Magnetization steps of spins 1/2 on a ring of 28

All 28 sites have spin s = 1/2. H = Σ J Sᵢ·Sⱼ over 28 bonds:
J = 1 on the path 1–2–…–28, 1–28
Bound the lowest energy E(S) of each total spin. With M the total Sᶻ, which M are provably the ground state's in H − hM?

Bounds on E(S) are rounded outwards (lower ones down, upper ones up). Gaps, steps and percentages come from the printed numbers.

The polarized state has E(14) = 28×0.25 = 7. A magnon Σ uᵢS⁻ᵢ lowers this by ε if εuᵢ = Σⱼ J sⱼ(uᵢ − uⱼ). Here Σⱼ J sⱼ is 1 on every site. The largest ε is 2. Magnons are bosons whose hard cores and SᶻSᶻ repulsion (J > 0) only raise the energy, so E(14 − k) ≥ 7 − 2k, and ε is the saturation field. A mode with this ε has u = 1 on {1,3,5,7,9,11,13,15,17,19,21,23,25,27} and −1 on {2,4,6,8,10,12,14,16,18,20,22,24,26,28}.

For S = 4, split H − 2M into solvable pieces and their symmetry images, whose minima add up to a lower bound. S(A) sums the spins on the sites A, and a ⊗ b → c gives the sizes of two spins and of their sum. M′ is a piece's own M:
  S₁·S₂ − M′ is least at 1/2 ⊗ 1/2 → 0: −0.75 − 1×0 = −0.75 [28 images]
The pieces' fields total 2×1 = 2 on every site. The sum is −28×0.75 = −21, so at M = S, E(S) ≥ −21 + 2S.

A moment bound minimizes ⟨H⟩ requiring only ⟨O†O⟩ ≥ 0 for spin polynomials O of a given degree (at degree 3, scalars and vectors on connected sites), and that S² acts as S(S+1) in the moments used. From degree 2 it also uses two facts about a sector's lowest state: ⟨[H, Sᵢ·Sⱼ×Sₖ]⟩ = 0, and ⟨[O, [H, O]]⟩ ≥ 0 for O = Σ c Sᵢ·Sⱼ. At S = 4 the sizes are 14 (<0.1 s), 1246 (8 s) and 1375 (11 s) moments. Certified bounds on E(S), with the pieces retuned for each S:
S | multiplets | magnons ≥ | pieces ≥ | degree 1 ≥ | degree 2 ≥ | degree 3 ≥ | trial ≤
13 | 27 | 5.000 | 5.000 | −8.001 | 4.995 | 4.999 | 5.000
12 | 350 | 3.000 | 3.000 | −9.858 | 2.794 | 2.933 | 3.014
11 | 2898 | 1.000 | 1.000 | −11.572 | 0.714 | 0.939 | 1.056
10 | 17,199 | −1.000 | −1.000 | −13.143 | −1.258 | −1.013 | −0.855
9 | 77,805 | −3.000 | −3.000 | −14.572 | −3.150 | −2.904 | −2.701
8 | 278,460 | −5.000 | −5.000 | −15.858 | −4.946 | −4.699 | −4.460
7 | 807,300 | −7.000 | −7.000 | −17.001 | −6.625 | −6.369 | −6.110
6 | 1,924,065 | −9.000 | −9.000 | −18.001 | −8.166 | −7.890 | −7.627
5 | 3,798,795 | −11.000 | −11.000 | −18.858 | −9.513 | −9.235 | −8.984
4 | 6,216,210 | −13.000 | −13.000 | −19.572 | −10.617 | −10.381 | −10.155
3 | 8,351,070 | −15.000 | −14.000 | −20.143 | −11.464 | −11.290 | −11.112
2 | 8,947,575 | −17.000 | −14.000 | −20.572 | −12.047 | −11.942 | −11.829
1 | 7,020,405 | −19.000 | −14.000 | −20.858 | −12.353 | −12.320 | −12.280
0 | 2,674,440 | −21.000 | −14.000 | −21.001 | −12.449 | −12.440 | −12.437

Relative to the spectrum's width, about 7 + 12.437 = 19.437, the worst gaps to the trial energies are 44% for magnons (at S = 0), 15% for pieces (at S = 3), 67% for degree 1 (at S = 13), 2.8% for degree 2 (at S = 6) and 1.4% for degree 3 (at S = 6).

M = S is lowest wherever its trial energy − hS is below the lower bound − hS′ of every other spin S′. That proves these steps below saturation:
  M = 0 between h = 0 and −12.32 + 12.437 = 0.117
  M = 1 between h = −12.28 + 12.44 = 0.16 and −11.942 + 12.28 = 0.338
  M = 2 between h = −11.829 + 12.32 = 0.491 and −11.29 + 11.829 = 0.539
The widest of these, at 1/14 of the full M, spans 8.9% of the saturation field. The table leaves M = 3, 4, 5, 6, 7, 8, 9, 10, 11, 12 and 13 undecided. The graph is bipartite, so Lieb–Mattis gives S = 0 at h = 0 without any numerics.